The saturation field of a Heisenberg magnet on a graph of five sites and five bonds

Site i has spin sᵢ and spin vector Sᵢ (ħ = 1). When −BΣᵢ Sᵢᶻ is added, the fully polarized state is a ground state exactly when B ≥ B*. Enclose B* for
  (a) H = 2S₁·S₂ + S₂·S₃ + S₂·S₄ + S₃·S₄ + 2S₄·S₅, with all spins 1/2
  (b) H = 3S₁·S₂ + S₂·S₃ + 2S₂·S₄ + S₃·S₄ + S₄·S₅, with all spins 1/2
  (c) H = 2S₁·S₂ + S₂·S₃ + S₂·S₄ + S₃·S₄ + 2S₄·S₅, with all spins 3/2
  (d) H = 2S₁·S₂ + S₂·S₃ + 2S₂·S₄ + S₃·S₄ + 2S₄·S₅, with all spins 1/2

Bounds are rounded outwards (lower ones down, upper ones up). Percentages come from the rounded numbers as printed.

(a) Put nᵢ = sᵢ − Sᵢᶻ ≥ 0 and let J be the couplings. Counted from the polarized state, the energy is Σ Jnᵢnⱼ + Σ (B − Σⱼ Jsⱼ)nᵢ plus the transverse exchange. With |A|² = A†A, that exchange is the cross part of W/2, where
  W = |2S₁⁺ + S₂⁺|² + |S₄⁺ + 2S₅⁺|² + |S₂⁺ + S₃⁺ + S₄⁺|² + 3|S₃⁺|².
The rest of W is Σ κᵢSᵢ⁻Sᵢ⁺, and Sᵢ⁻Sᵢ⁺ = nᵢ(2sᵢ + 1 − nᵢ) ≤ 2sᵢnᵢ. Both W and Σ Jnᵢnⱼ are nonnegative and can be dropped. So no number of flips lowers the energy once B ≥ Σⱼ Jsⱼ + κᵢsᵢ at every site:
site | Σⱼ Jsⱼ | κᵢ | field
1 | 1 | 4 | 3
2 | 2 | 1 + 1 = 2 | 3
3 | 1 | 1 + 3 = 4 | 3
4 | 2 | 1 + 1 = 2 | 3
5 | 1 | 4 | 3
So B* ≤ 3.

One magnon, made by Σ uᵢSᵢ⁻, lowers the energy if B < Σ Jsᵢsⱼ(uᵢ − uⱼ)²/Σ sᵢuᵢ². With u = (−1, 2, 0, −2, 1),
  B* ≥ [3² + (1/2)·2² + (1/4)·4²]/[1² + 2²] = 3. The bounds meet, so B* = 3.

(b) Now
  W = (3/2)|2S₁⁺ + S₂⁺|² + (1/8)|S₄⁺ + 8S₅⁺|² + (1/6)|3S₂⁺ + 2S₃⁺ + 4S₄⁺|² + (1/57)|19S₃⁺ − S₄⁺|² + (333/152)|S₄⁺|².
It is enough that B reach these fields:
site | Σⱼ Jsⱼ | κᵢ | field
1 | 3/2 | 6 | 9/2
2 | 3 | 3/2 + 3/2 = 3 | 9/2
3 | 1 | 2/3 + 19/3 = 7 | 9/2
4 | 2 | 1/8 + 8/3 + 1/57 + 333/152 = 5 | 9/2
5 | 1/2 | 8 | 9/2
So B* ≤ 9/2.

With u = (−4, 7, −1, −3, 0),
  B* ≥ [(3/4)·11² + (1/4)·8² + (1/2)·10² + (1/4)·2² + (1/4)·3²]/[(1/2)·4² + (1/2)·7² + (1/2)·1² + (1/2)·3²] = 64/15 ≥ 4.2666.

Hence 4.2666 ≤ B* ≤ 4.5, a gap of 5.5% of the lower bound. Numerically (uncertified) B* ≈ 4.2832, so the upper bound has 93% of the slack.

(c) Now
  W = |2S₁⁺ + S₂⁺|² + |S₄⁺ + 2S₅⁺|² + |S₂⁺ + S₃⁺ + S₄⁺|² + 3|S₃⁺|².
It is enough that B reach these fields:
site | Σⱼ Jsⱼ | κᵢ | field
1 | 3 | 4 | 9
2 | 6 | 1 + 1 = 2 | 9
3 | 3 | 1 + 3 = 4 | 9
4 | 6 | 1 + 1 = 2 | 9
5 | 3 | 4 | 9
So B* ≤ 9.

With u = (−1, 2, 0, −2, 1),
  B* ≥ [9·3² + (9/2)·2² + (9/4)·4²]/[3·1² + 3·2²] = 9. The bounds meet, so B* = 9.

(d) Now
  W = (2/3)|3S₁⁺ + S₂⁺|² + (2/3)|S₄⁺ + 3S₅⁺|² + (1/6)|S₂⁺ + 6S₃⁺ + S₄⁺|² + (1/78)|13S₂⁺ + 11S₄⁺|² + (8/13)|S₄⁺|².
It is enough that B reach these fields:
site | Σⱼ Jsⱼ | κᵢ | field
1 | 1 | 6 | 4
2 | 5/2 | 2/3 + 1/6 + 13/6 = 3 | 4
3 | 1 | 6 | 4
4 | 5/2 | 2/3 + 1/6 + 121/78 + 8/13 = 3 | 4
5 | 1 | 6 | 4
So B* ≤ 4.

With u = (−1, 3, 0, −3, 1),
  B* ≥ [4² + (1/2)·3² + (1/2)·6²]/[1² + 3²] = 3.85.

Hence 3.85 ≤ B* ≤ 4, a gap of 3.9% of the lower bound. Numerically B* ≈ 3.8508, so the upper bound has over 99% of the slack.